Ten impenetrable particles of unequal masses

Point particles of masses 1, 4, 4, 1, 1, 4, 1, 4, 4 and 1 keep that order in a hard box of length 1. H = −Σ(1/mᵢ)∂ᵢ², and ψ vanishes at every contact, so this is a billiard in a 10-simplex. Bound its ground energy E, in units of π².

Bounds are rounded outwards (lower ones down, upper ones up). Percentages come from the printed bounds.

Equal masses m are free fermions with E = 385/m, and adding mass lowers E, so 385/4 ≤ E ≤ 385.

Let s₀, …, s₁₀ be the gaps. Their product φ is positive, and its local energy Hφ/φ, whose minimum is a lower bound (Barta), is 2/(s₀s₁) + 1/(2s₁s₂) + 1/(2s₂s₃) + 2/(s₃s₄) + 2/(s₄s₅) + 1/(2s₅s₆) + 2/(s₆s₇) + 1/(2s₇s₈) + 1/(2s₈s₉) + 2/(s₉s₁₀). Apply AM–GM with the weights (8, 3, 3, 6, 6, 2, 7, 3, 3, 8)/49. The resulting monomial is least at s = (8, 11, 6, 9, 12, 8, 9, 10, 6, 11, 8)/98, so π²E ≥ 8×49³/(6²⁴·7⁷·8⁴²·9¹⁸·10¹⁰·11²²·12²⁴)^(1/49), or E ≥ 142.1.

Dropping the kinetic energy of every (k + 1)-th particle turns it into a wall that may stand anywhere. A block between walls costs e/length², and by Hölder the blocks together cost at least (Σ∛e)³. Unequal blocks are triangles and tetrahedra, certified by finite elements. Their e and all cube roots are rounded down.

k | frozen particles | blocks' masses and e | cost
1 | 1, 3, 5, 7, 9 | (4) 1/4; (1) 1; (4) 1/4; (4) 1/4; (1) 1 | (0.629 + 1 + 0.629 + 0.629 + 1)³ ≥ 58.72
1 | 2, 4, 6, 8, 10 | (1) 1; (4) 1/4; (1) 1; (1) 1; (4) 1/4 | (1 + 0.629 + 1 + 1 + 0.629)³ ≥ 77.19
2 | 1, 4, 7, 10 | (4, 4) 5/4; (1, 4) 2.812; (4, 4) 5/4 | (1.077 + 1.411 + 1.077)³ ≥ 45.30
2 | 2, 5, 8 | (1) 1; (4, 1) 2.812; (4, 1) 2.812; (4, 1) 2.812 | (1 + 1.411 + 1.411 + 1.411)³ ≥ 143.3
2 | 3, 6, 9 | (1, 4) 2.812; (1, 1) 5; (1, 4) 2.812; (1) 1 | (1.411 + 1.709 + 1.411 + 1)³ ≥ 169.2
3 | 1, 5, 9 | (4, 4, 1) 6.327; (4, 1, 4) 6.027; (1) 1 | (1.849 + 1.819 + 1)³ ≥ 101.7
3 | 2, 6, 10 | (1) 1; (4, 1, 1) 9.474; (1, 4, 4) 6.327 | (1 + 2.115 + 1.849)³ ≥ 122.3
3 | 3, 7 | (1, 4) 2.812; (1, 1, 4) 9.474; (4, 4, 1) 6.327 | (1.411 + 2.115 + 1.849)³ ≥ 155.2
3 | 4, 8 | (1, 4, 4) 6.327; (1, 4, 1) 10.34; (4, 1) 2.812 | (1.849 + 2.178 + 1.411)³ ≥ 160.8

Each particle moves in k of its k + 1 rows, so E ≥ 58.72 + 77.19 ≥ 135.9, E ≥ (45.30 + 143.3 + 169.2)/2 ≥ 178.9 and E ≥ (101.7 + 122.3 + 155.2 + 160.8)/3 ≥ 180.0. From above, try Πsᵃ, with a power a for each gap.

gap | adjacent Σ1/m | a | Σ(1/m)/(2a − 1) | mean s
s₀ | 1 | 3/2 | 1/2 | 4/43.5 = 0.092
s₁ | 1 + 1/4 = 5/4 | 3/2 | 5/8 | 4/43.5 = 0.092
s₂ | 1/4 + 1/4 = 1/2 | 5/4 | 1/3 | 3.5/43.5 = 0.080
s₃ | 1/4 + 1 = 5/4 | 3/2 | 5/8 | 4/43.5 = 0.092
s₄ | 1 + 1 = 2 | 7/4 | 4/5 | 4.5/43.5 = 0.103
s₅ | 1 + 1/4 = 5/4 | 3/2 | 5/8 | 4/43.5 = 0.092
s₆ | 1/4 + 1 = 5/4 | 3/2 | 5/8 | 4/43.5 = 0.092
s₇ | 1 + 1/4 = 5/4 | 3/2 | 5/8 | 4/43.5 = 0.092
s₈ | 1/4 + 1/4 = 1/2 | 5/4 | 1/3 | 3.5/43.5 = 0.080
s₉ | 1/4 + 1 = 5/4 | 3/2 | 5/8 | 4/43.5 = 0.092
s₁₀ | 1 | 3/2 | 1/2 | 4/43.5 = 0.092

With Σ(2a + 1) = 43.5 and the fourth column's sum, Dirichlet's integral gives π²E ≤ 42.5×41.5×(373/60)/4. A polynomial factor improves on it:

degree | terms | E ≤ | excess over 180.0 | time
0 | 1 | 277.8 | 54% | 8 ms
1 | 11 | 273.7 | 52% | 9 ms
2 | 66 | 251.2 | 40% | 20 ms
3 | 286 | 245.0 | 36% | 0.2 s

So 180.0 ≤ E ≤ 245.0, where the lower bound is that of k = 3. The last trial state has the mean gaps (0.087, 0.094, 0.072, 0.096, 0.112, 0.097, 0.095, 0.095, 0.072, 0.093, 0.087).